Certifying the spin gap of quinoxaline in the extended Hubbard model

The molecule is C₈H₆N₂, with the SMILES c1ccc2nccnc2c1. Its 10 heavy atoms, numbered in that order, have one π orbital each, and the 11 bonds are 1–2–…–10, 1–10 and 4–9. The Hamiltonian is H = −t Σ hᵢⱼ + Σ εᵢnᵢ + U Σ nᵢ↑nᵢ↓ + V Σ (nᵢ − 1)(nⱼ − 1), where hᵢⱼ = Σσ (c†ᵢσ cⱼσ + h.c.) hops along a bond. Here t = 1, U = 3 and V = 1 on the bonds, so energies are in units of t. The site energy εᵢ is −0.5 on nitrogens 5 and 8, and 0 elsewhere.

For 10 π electrons in this finite lattice model, E(S) is the lowest energy with total spin S. Which spin lies lowest, and by how much?

Bounds are rounded outwards (lower ones down, upper ones up). Gaps and percentages come from the rounded numbers.

The Hückel levels are −2.414, −1.686, −1.515, −1, −0.764, 0.414, 1, 1.186, 1.550 and 2.229, so 10 free electrons close a shell below a gap of 1.178. Atom by atom, the frontier orbitals are (0.29, −0.29, −0.51, −0.10, 0.33, 0.19, −0.19, −0.33, 0.10, 0.51) at −0.764 and (0.23, 0.23, −0.33, −0.10, 0.47, −0.33, −0.33, 0.47, −0.10, −0.33) at 0.414. The table has the first four of the six possible spins.

S | multiplets | free electrons | E(S) ≤ (Lanczos vector)
0 | 19,404 | −14.76 | −10.224
1 | 29,700 | −13.58 | −9.265
2 | 12,375 | −11.58 | −7.724
3 | 1,925 | −8.88 | −5.889

The trial states suggest Δ = E(1) − E(0) ≈ 0.959, but a positive lower bound on Δ needs a lower bound on E(1) above −10.224. We minimize ⟨H⟩ over moments for which ⟨A†B⟩ is a positive semidefinite matrix, and verify the dual solution in interval arithmetic. The sector enters as ⟨A†Z⟩ = 0 for Z = Σnᵢ − 10 and the total Sᶻ − S and S⁺, which annihilate a multiplet's top state. Moments are averaged over the symmetry (1↔2, 3↔10, 4↔9, 5↔8, 6↔7). Rung 0 draws A and B from 1, cᵢσ, nᵢ, nᵢ↑nᵢ↓, cᵢ↑cᵢ↓ and the spins Sᵢ, and each later rung adds a family, all together with adjoints, spin-rotated images and i ↔ j.

rung | added | moments | seconds | E(0) ≥ | E(1) ≥ | Δ ≥ | Δ ≤
0 | – | 180 and 325 | 0.4 | −14.684 | −13.448 | −3.224 | 5.419
1 | nᵢ↓cᵢ↑ on the 10 atoms | 250 and 465 | 0.6 | −12.937 | −11.931 | −1.707 | 3.672
2 | c†ᵢσ cⱼσ′ and cᵢσ cⱼσ′ on the 11 bonds | 591 and 1365 | 5.4 | −10.984 | −10.150 | 0.074 | 1.719
3 | Sᶻᵢcⱼ↑ + S⁻ᵢcⱼ↓ on the 11 bonds | 853 and 1889 | 7.8 | −10.793 | −10.003 | 0.221 | 1.528
4 | nᵢcⱼ↑ on the 11 bonds | 1286 and 2769 | 22 | −10.557 | −9.759 | 0.465 | 1.292
5 | c†ⱼ↓cᵢ↑cᵢ↓ on the 11 bonds | 1883 and 3963 | 54 | −10.471 | −9.665 | 0.559 | 1.206

Rung 2 is the first to prove Δ > 0, and the last bracket is 67% as wide as the expected gap. For the other spins, rung 2 without the condition on S⁺ gives E(S) ≥ −8.625 for all S ≥ 2. So the ground state is a singlet, and these bounds put every other spin at least 0.559 higher. The differences of each rung's two lower bounds, 1.006, 0.834, 0.790, 0.798 and 0.806 from rung 1 on, are only estimates. At rung 3, a rotation-invariant mixture with only ⟨S²⟩ ≥ 2 has 853 moments and gives E(1) ≥ −10.711, a loss of 0.708. Keeping Sᶻ = 1 but dropping the condition on S⁺ gives −10.004, a loss of 0.001.

Some uncertified moments at rung 5, beside the symmetry-averaged trial states', are:

moment | S = 0, optimum | S = 0, trial | S = 1, optimum | S = 1, trial
⟨Sᶻ₁⟩ | 0.000 | 0.000 | 0.082 | 0.061
⟨Sᶻ₃⟩ | 0.000 | 0.000 | 0.156 | 0.208
⟨Sᶻ₄⟩ | 0.000 | 0.000 | 0.028 | −0.020
⟨Sᶻ₅⟩ | 0.000 | 0.000 | 0.150 | 0.192
⟨Sᶻ₆⟩ | 0.000 | 0.000 | 0.083 | 0.060
⟨h₁₂⟩ | 1.126 | 1.101 | 1.210 | 1.373
⟨h₁,₁₀⟩ | 1.339 | 1.391 | 1.021 | 0.907
⟨h₃₄⟩ | 1.044 | 1.020 | 1.032 | 1.032
⟨h₄₅⟩ | 1.045 | 1.023 | 1.036 | 1.054
⟨h₄₉⟩ | 0.976 | 1.046 | 0.883 | 0.940
⟨h₅₆⟩ | 1.335 | 1.386 | 1.027 | 0.931
⟨h₆₇⟩ | 1.125 | 1.101 | 1.205 | 1.360
electrons per orbital at −1.000 | 1.871 | 1.919 | 1.702 | 1.863
electrons per orbital at −0.764 | 1.813 | 1.887 | 1.316 | 1.155
electrons per orbital at 0.414 | 0.197 | 0.115 | 0.742 | 0.849
electrons per orbital at 1.000 | 0.118 | 0.079 | 0.234 | 0.133

For other values of V the first rungs give these lower bounds on Δ.

V | E(0) ≤ | E(1) ≤ | difference | rung 1 | rung 2 | rung 3
0 | −8.724 | −7.987 | 0.737 | −0.074 | 0.019 | 0.384
0.375 | −9.212 | −8.413 | 0.799 | −0.592 | 0.035 | 0.327
0.75 | −9.782 | −8.899 | 0.883 | −1.215 | 0.056 | 0.266
1.5 | −11.382 | −10.151 | 1.231 | −2.948 | 0.111 | 0.134
3 | −21.984 | −16.650 | 5.334 | −3.190 | 2.410 | 2.410